A ground-state bootstrap for a spin-½ chain of period two with XXZ, XYY and ZZ terms

Each cell n ∈ ℤ has two spins ½, with Pauli matrices (Xₙ, Yₙ, Zₙ) and (X′ₙ, Y′ₙ, Z′ₙ), and

H = Σₙ [−X′ₙXₙ₊₁Z′ₙ₊₁ + 0.25 X′ₙYₙ₊₁Y′ₙ₊₁ − Z′ₙZₙ₊₁].

Without a trial state, bound ⟨X′ₙXₙ₊₁Z′ₙ₊₁⟩ and the energy per cell, e, in every translation-invariant ground state.

Bounds are rounded outwards (lower ones down, upper ones up). Widths and percentages come from the printed bounds.

A ground state is stationary and no local operator A can lower its energy, so ⟨[H, A]⟩ = 0 and ⟨A†[H, A]⟩ ≥ 0. For example,

[H, Xₙ] = 2i(−Z′ₙ₋₁Yₙ − 0.25X′ₙ₋₁ZₙY′ₙ),
[H, Zₙ] = 2i(0.25X′ₙ₋₁XₙY′ₙ + X′ₙ₋₁YₙZ′ₙ),
[H, X′ₙ] = 2i(−Y′ₙZₙ₊₁ − X′ₙ₋₁XₙY′ₙ − 0.25X′ₙ₋₁YₙZ′ₙ),
[H, Z′ₙ] = 2i(0.25X′ₙ₋₁YₙX′ₙ + Y′ₙXₙ₊₁Z′ₙ₊₁ − 0.25Y′ₙYₙ₊₁Y′ₙ₊₁).

A semidefinite program over locally translation-invariant density matrices on five spins (ordered 1, 1′, 2, …) gives only ⟨X′ₙXₙ₊₁Z′ₙ₊₁⟩ ≥ −1. Each line adds one equation, or the real part of one inequality, rescaled and with its strings translated to the origin. It was picked for its gain and brevity, from up to 12 violated ones tried at that step. Its value at the previous optimum and the program's new bound follow. Any last steps that gained almost nothing are left out.
- A = Y′₁X₂: ⟨X′₁X₂Z′₂⟩ ≥ 0 (was −1.00), and now ⟨X′ₙXₙ₊₁Z′ₙ₊₁⟩ ≥ −0.001.

Starting afresh from e ≤ 2.031:
- A = X′₁ + iY′₁Z₂: ⟨8Z′₁Z₂ + 8X′₁X₂Z′₂ − X′₁Y₂Y′₂ − 8X′₁X₂Z₃⟩ ≥ 8 (was −23.76), and now e ≤ 0.001.
- A = Z₁Y′₁Z₂: ⟨4Z₁X′₁ + X′₁X₂Z₃⟩ = 0 (was −1.00), and now e ≤ −0.676.
- A = X′₁X₂ − 2Y′₁Y₂: ⟨10X′₁X₂Z′₂ − 3X′₁Y₂Y′₂ − 2Y′₁X₂Y′₂ + 8X′₁X₂Z₃⟩ ≥ 0 (was −5.65), and now e ≤ −0.780.
The short conditions tried left ⟨X′ₙXₙ₊₁Z′ₙ₊₁⟩ ≤ 1 almost or wholly unchanged.

The state may be averaged over complex conjugation and over the Pauli strings that commute with H, which settles many equations. With the remaining ones that fit the window (for single strings A within it), and the inequalities of all A on k adjacent spins, the bounds are as follows. Widths are those of e, relative to the estimate |e| ≈ 1.65536 from the trial state below.

spins | k | equations | ⟨X′ₙXₙ₊₁Z′ₙ₊₁⟩ | e | width / |e| | time
4 | 1 | 0 | −0.251 to 1 | −2.031 to 0.001 | 123% | 0.04 s
5 | 2 | 2 | −0.001 to 1 | −2.031 to −0.999 | 62% | 0.1 s
6 | 3 | 5 | 0.569 to 0.706 | −1.7273 to −1.588 | 8.4% | 0.3 s
7 | 4 | 16 | 0.572 to 0.705 | −1.7270 to −1.594 | 8.0% | 2 s

A matrix-product state of bond dimension 32 has ⟨X′ₙXₙ₊₁Z′ₙ₊₁⟩ = 0.6328 and proves e ≤ −1.65536. On seven spins:

conditions | ⟨X′ₙXₙ₊₁Z′ₙ₊₁⟩
equations only | −0.708 to 0.708
equations, k = 1 | −0.160 to 0.708
equations, k = 2 | −0.001 to 0.706
equations, k = 3 | 0.569 to 0.705
equations, k = 4 | 0.572 to 0.705
e ≤ −1.65536 only | 0.625 to 0.708
equations, k = 4, e ≤ −1.65536 | 0.632 to 0.705

The interval from commutators, of width 0.133, is 1.6 times wider than the one from the trial energy, of width 0.083. On seven spins positivity alone gives e ≥ −1.7275, and commutators raise that to −1.7270, closing about 0.7% of its gap to −1.65536. Without a trial state, the best bounds are 0.572 ≤ ⟨X′ₙXₙ₊₁Z′ₙ₊₁⟩ ≤ 0.705 and −1.7270 ≤ e ≤ −1.594. They come from the first table's row for seven spins. The programs' certificates are not printed.